Vibrational levels v = 0 to 3 of ¹⁰B²⁰⁶Pb

The ⁴Σ⁻ state of ¹⁰B²⁰⁶Pb, not rotating and with electron spin ignored, is modelled in cm⁻¹ on the whole line by

H = −3.46 d²/dx² + V, V = 20170y² + 800y³ + 800y⁴ − 400y⁵, y = 1 − e⁻ˣ < 1.

Here x = 1.4(r − 2.261) for a bond length r in Å, and the reduced mass 9.5487 u gives the kinetic coefficient K = 3.46. V was fitted to CCSD(T)/def2-TZVPP energies from 1.99 to 2.75 Å (rms error 3 cm⁻¹ about its unrounded minimum) and made to keep a single well outside that range; the rounded numbers define H.

Enclose the eigenvalues E₀ < … < E₃. Could a single Morse curve have these 4 levels? All claims are about this model, not about experiment.

Bounds, including derived ones and any figure marked "at least", are rounded outwards (lower ones down, upper ones up). Unless stated otherwise, widths and differences come from the printed numbers.

A lower bound on E₃ from a trial function needs one on E₄ first. The Morse curve M = 20170(y + 0.002)² − 10 lies under V, since V − M ≈ 9.919 − 80.68y + 800y³ + 800y⁴ − 400y⁵ is never negative for y ≤ 1 (Sturm's theorem). Its levels, 529.4058(v + ½) − 3.46(v + ½)² − 10, are lower bounds by the min–max principle: E₀ ≥ 253.8, E₁ ≥ 776.3, E₂ ≥ 1291.8, E₃ ≥ 1800.5 and E₄ ≥ 2302.2.

As trial functions take φ_v = exp(−(76.08 − v)x − 76.5e⁻ˣ) L_v^(152.16 − 2v)(153e⁻ˣ), with L a Laguerre polynomial. They are the eigenfunctions of a Morse curve close to 20249(y + 0.00105)², and their mean energies ε and variances σ² are rational. Kato's inequalities, ε − σ²/(β − ε) ≤ E_v ≤ ε + σ²/(ε − α) for E_(v−1) ≤ α < ε < β ≤ E_(v+1), pass each level's best bound so far to its neighbour. Going down, the first step is 1811.6484 − 24.23/(2302.2 − 1811.6484) for E₃. Going up from E₀ ≤ 263.454, the first step is 785.6610 + 10.84/522.207 for E₁.

v | ε | σ² | lower | upper
0 | 263.4535 | 6.038 | 263.441 | 263.454
1 | 785.6610 | 10.84 | 785.639 | 785.682
2 | 1301.7337 | 10.76 | 1301.712 | 1301.755
3 | 1811.6484 | 24.23 | 1811.599 | 1811.696

Lehmann's method uses all functions at once: if (H − λ)(H − 2302.2) is negative on a j-dimensional space, at least j levels lie between λ and 2302.2, and as at most 4 lie below that, E_(4−j) > λ. Take exp(−(73.08 + k)x − 76.5e⁻ˣ) for k = 0, …, N − 1, which span φ₀ to φ₃ at N = 4. With Ritz values from above, the widths, in parts per million of the fundamental (522.2 cm⁻¹), are as follows. The first row is the table above, and the others are taken before rounding. Only the first row's time includes optimizing the exponents.

functions | E₀ | E₁ | E₂ | E₃ | time
one each | 25 | 82 | 82 | 190 | 300 ms
N = 4 | 0.099 | 4.8 | 16 | 90 | 6 ms
N = 8 | <0.001 | <0.001 | <0.001 | 0.29 | 7 ms
N = 12 | <0.001 | <0.001 | <0.001 | <0.001 | 10 ms

Combining the same 4 functions divides the width by 250 for E₀, and by 2.1 for E₃. For v = 1, ε is provably below E_v (by 0.0030), so the mean alone would have been a false upper bound. The best of these enclosures for ¹⁰B²⁰⁶Pb, rounded outwards, are:

v | E_v | E_v − 2E_(v−1) + E_(v−2)
0 | [263.44333, 263.44334] | –
1 | [785.66395, 785.66396] | –
2 | [1301.73185, 1301.73186] | [−6.15274, −6.15270]
3 | [1811.62396, 1811.62397] | [−6.17581, −6.17577]

A Morse spectrum has equal second differences, so these levels are not one. Extrapolating it from the lowest three gives 3E₂ − 3E₁ + E₀ for v = 3. That lies in [1811.64700, 1811.64707], and is too high by at least 0.023 cm⁻¹.

Gaps and ratios use the printed bounds unless stated. Intermediate decimals and uncertified values are each rounded from full precision.